Four bosons in a harmonic trap with a barrier, in one dimension

Four bosons (ħ = m = 1) move in the continuum on the whole line, in the potential v(x) = 0.25x² + 3 exp(−(x − 0.25)²). They have the Gaussian repulsion w(r) = 2 exp(−4r²). E is the lowest level, and E′ the second level.

Bounds, including those on v, orbital energies and Onsager's cost, are rounded outwards (lower ones down, upper ones up). Gaps come from the printed numbers.

Cutting the line at ±7 with Neumann conditions can only lower E, and v ≥ 12.250 outside. With one, two, three or four particles out there, their repulsion dropped and the rest bounded as below, the energy is at least 5.142 + 12.250 = 17.392, 3.169 + 2 × 12.250 = 27.669, 1.377 + 3 × 12.250 = 38.127 or 4 × 12.250 = 49.000. So a lower bound for |x| < 7 holds on the whole line, up to 17.392.

Inside the cuts, orbitals 1 to 5 have energies of at least 1.377, 1.803, 2.599, 3.109, 3.753. Dropping w gives E ≥ 4 × 1.377 = 5.508.

Onsager: w is positive definite, so the four particles with countercharges 0.5, 0.8, 0.4 and 0.6 at −2.25, −1.25, 0.75 and 2.25 have energy ≥ 0, self-terms included. In place of their repulsion, v gains 0.5w(|x + 2.25|) + 0.8w(|x + 1.25|) + 0.4w(|x − 0.75|) + 0.6w(|x − 2.25|), at a cost of ½(4 + 0.5² + 0.8² + 0.4² + 0.6²)w(0) + 0.4w(1) + 0.24w(1.5) + 0.32w(2) + 0.2w(3) + 0.48w(3.5) + 0.3w(4.5) ≤ 5.425. The new levels inside the cuts give E ≥ 4 × 2.314 − 5.425 = 3.831, worse than dropping w.

A preliminary trial state gives E ≤ 7.56. Bazley's inequality w ≥ P[P(w + c)⁻¹P]⁻¹P − c holds for any projection P and shift c > 0. If P keeps the orbital products with energy under the cutoff 7.56 + 6c, all others stay at or above 7.56, and a finite matrix gives the bound. Projected singly, the pairs in the orbitals (1,1,1,1), even or odd under exchange, would trade means for harmonic means:
pair | number | ⟨w⟩ | 1/⟨1/(w + 0.2)⟩ − 0.2
(1,1) even | 6 | 0.730 | 0.232
First order is about 5.508 + 6 × 0.730 ≈ 9.888. The cutoff 8.76 keeps 20 states and gives 6.780. The best trial state's main configurations in the first eight orbitals have these uncertified weights.
orbitals | energy | in that matrix's lowest state | in the best trial state
(1,1,2,2) | 2 × 1.377 + 2 × 1.803 = 6.360 | 0.1923 | 0.4432
(1,1,1,2) | 3 × 1.377 + 1.803 = 5.934 | 0.7267 | 0.4302
(1,1,2,5) | 2 × 1.377 + 1.803 + 3.753 = 8.310 | 0.0120 | 0.0425
(1,2,3,3) | 1.377 + 1.803 + 2 × 2.599 = 8.378 | 0.0053 | 0.0141
(1,1,1,1) | 4 × 1.377 = 5.508 | 0.0535 | 0.0129
(1,1,2,4) | 2 × 1.377 + 1.803 + 3.109 = 7.666 | 0.0040 | 0.0071
(1,1,4,4) | 2 × 1.377 + 2 × 3.109 = 8.972 | left out | 0.0070
all others | – | 0.0062 | 0.0430

Rayleigh–Ritz with walls at ±7 gives upper bounds, and gaps are relative to w's effect, 2.01.
c | cutoff | Neumann states | lower | upper | gap | time
0.2 | 8.76 | 20 | 6.78 | 7.63 | 42% | 60 ms
0.5 | 10.56 | 55 | 7.13 | 7.57 | 22% | 90 ms
1 | 13.56 | 188 | 7.37 | 7.54 | 8.5% | 0.13 s
2 | 19.56 | 966 | 7.479 | 7.516 | 1.8% | 0.77 s
So 7.479 ≤ E ≤ 7.516. The trial state has ⟨Σw⟩ ≈ 1.09 and largest natural occupations 3.287, 0.611, 0.057, 0.026.

The same method encloses the other states.
state | bound without w (inside the cuts) | main orbitals and weight | lower | upper | minus E
second level | 5.934 | (1,1,2,2), 47% | 7.742 | 7.783 | [0.226, 0.304]
third level | 6.360 | (1,2,2,2), 70% | 8.464 | 8.505 | [0.948, 1.026]

Other repulsions give:
w | E | E′ − E
0.2 exp(−4r²) | [5.9272, 5.9296] | [0.2286, 0.2339]
0.5 exp(−4r²) | [6.392, 6.407] | [0.150, 0.186]
exp(−4r²) | [6.829, 6.865] | [0.201, 0.271]
3 exp(−4r²) | [7.899, 7.996] | [0.244, 0.471]